49 particles with the Coulomb repulsion 1/r in a periodic 2D cell

49 identical classical particles lie in a periodic cell of area 49, which is a square. They and their images interact by v(r) = 1/r, in a uniform neutralizing background. Enclose e₀, the least value of the energy per particle e.

Bounds, including those on the frustration, are rounded outwards (lower ones down, upper ones up) after allowing for numerical error, which can move even a round value. Gaps come from the printed bounds.

The edges are 7, 7, and the wave exp(2πik·x) with indices (n₁ n₂) has k² = q/49, where q = n₁² + n₂². Take Ewald's split v = s + w with s = erfc(√π r)/r, and let a hat denote the Fourier transform. Then e = b + ½ Σ s(r) + ½ Σ m ŵ(k). The first sum is over a particle's partners and images, averaged over particles, and the second over k ≠ 0, with m = |Σ exp(2πik·x)|²/2401. The constant is b = [−ŝ(0) − w(0)]/2 = −2. Both sums are nonnegative, so e₀ ≥ −2.0001.

A Bravais lattice fits if its reciprocal basis has integer indices with determinant ±49. The best found are:
basis | q | first three r (partners) | ½ Σ s | ½ Σ m ŵ | e, at most
(7 0) (3 −7) | 49, 58 | 1 (2), 1.088 (2), 1.152 (2) | 0.02145 | 0.02145 | −1.95710
(7 0) (2 −7) | 49, 53 | 1 (2), 1.04 (2), 1.229 (2) | 0.022683 | 0.022683 | −1.95463
(7 0) (1 7) | 49, 50 | 1 (2), 1.01 (2), 1.317 (2) | 0.02424 | 0.02424 | −1.95152
(7 0) (0 7) | 49, 49 | 1 (4), 1.414 (4), 2 (4) | 0.024934 | 0.024934 | −1.95013
None of 304 numerical descents beats the first.

Following Delsarte and Yudin, move a function g(x) = Σ g_k cos(2πk·x)/49 from the first sum to the second. Both stay nonnegative if g lies below s summed over images and g_k ≥ −ŵ(k), and the bound rises by [g₀ − g(0)]/2. Linear programs find g, and Taylor bounds on boxes prove the inequality. Gaps are relative to the 0.0429 between b and the upper bound. Unused waves have g_k = 0, so their ½ Σ m ŵ is dropped, which is listed for the best trial on the same scale. The relaxed (dual) optimum can give an unused wave an impossible m ≤ −0.002, and the first with k² < 5.5 is named.
q up to | waves | lower bound | gap | dropped | violated | seconds
16 | 48 | −1.9974 | 94% | 50% | m(4 1) = −0.46 | 0.09
32 | 100 | −1.9849 | 65% | 50% | m(5 3) = −0.36 | 0.1
53 | 176 | −1.9783 | 49% | 22% | m(8 2) = −0.019 | 0.3
109 | 348 | −1.96031 | 7.5% | under 0.1% | m(8 7) = −0.18 | 0.4
164 | 516 | −1.95976 | 6.2% | under 0.1% | m(13 0) = −0.093 | 1.1
245 | 776 | −1.95974 | 6.2% | under 0.1% | m(16 1) = −0.095 | 0.7
So −1.95974 ≤ e₀ ≤ −1.95710.

Some waves of the best certificate, with m averaged over those related by symmetry (uncertified; 0 means zero within the solvers' tolerance):
indices | number | q | k | ŵ | ŵ + g_k | m, relaxed | m, trial
(1 0) | 4 | 1 | 0.143 | 5.04 | 5.08 | 0 | 0
(1 1) | 4 | 2 | 0.202 | 3.03 | 3.06 | 0 | 0
(2 0) | 4 | 4 | 0.286 | 1.66 | 1.68 | 0 | 0
(6 0) | 4 | 36 | 0.857 | 0.0369 | 0.0162 | 0 | 0
(6 1) | 8 | 37 | 0.869 | 0.0338 | 0.0139 | 0 | 0
(6 2) | 8 | 40 | 0.904 | 0.0260 | 0.00833 | 0 | 0
(5 4) | 8 | 41 | 0.915 | 0.0239 | 0.00666 | 0 | 0
(6 3) | 8 | 45 | 0.958 | 0.0170 | 0.0028 | 0 | 0
(7 0) | 4 | 49 | 1.000 | 0.0122 | 0.00018 | 0 | 0.50
(5 5) | 4 | 50 | 1.010 | 0.0112 | 0.00017 | 0 | 0
(7 1) | 8 | 50 | 1.010 | 0.0112 | 0 | 0.051 | 0
(6 4) | 8 | 52 | 1.030 | 0.00953 | 0 | 0.065 | 0
(7 2) | 8 | 53 | 1.040 | 0.00878 | 0 | 0.18 | 0
(7 3) | 8 | 58 | 1.088 | 0.00587 | 0 | 0.19 | 0.25
(6 5) | 8 | 61 | 1.116 | 0.00463 | 0 | 0.18 | 0
(8 0) | 4 | 64 | 1.143 | 0.00365 | 0 | 0.20 | 0
(7 4) | 8 | 65 | 1.152 | 0.00338 | 0.00053 | 0 | 0.25
(8 1) | 8 | 65 | 1.152 | 0.00338 | 6.2×10⁻⁵ | 0 | 0
(8 2) | 8 | 68 | 1.178 | 0.00267 | 0.00059 | 0 | 0
(6 6) | 4 | 72 | 1.212 | 0.00196 | 0.0012 | 0 | 0
Over all waves, and from unrounded values, the trial's ½ Σ (ŵ + g_k) m is 31% of the gap, with 20% from (7 4), and its pairs' s − g is the rest.

The infinite triangular crystal has e = −1.960516. This cell provably frustrates it, by between 0.00077 and 0.0035 per particle.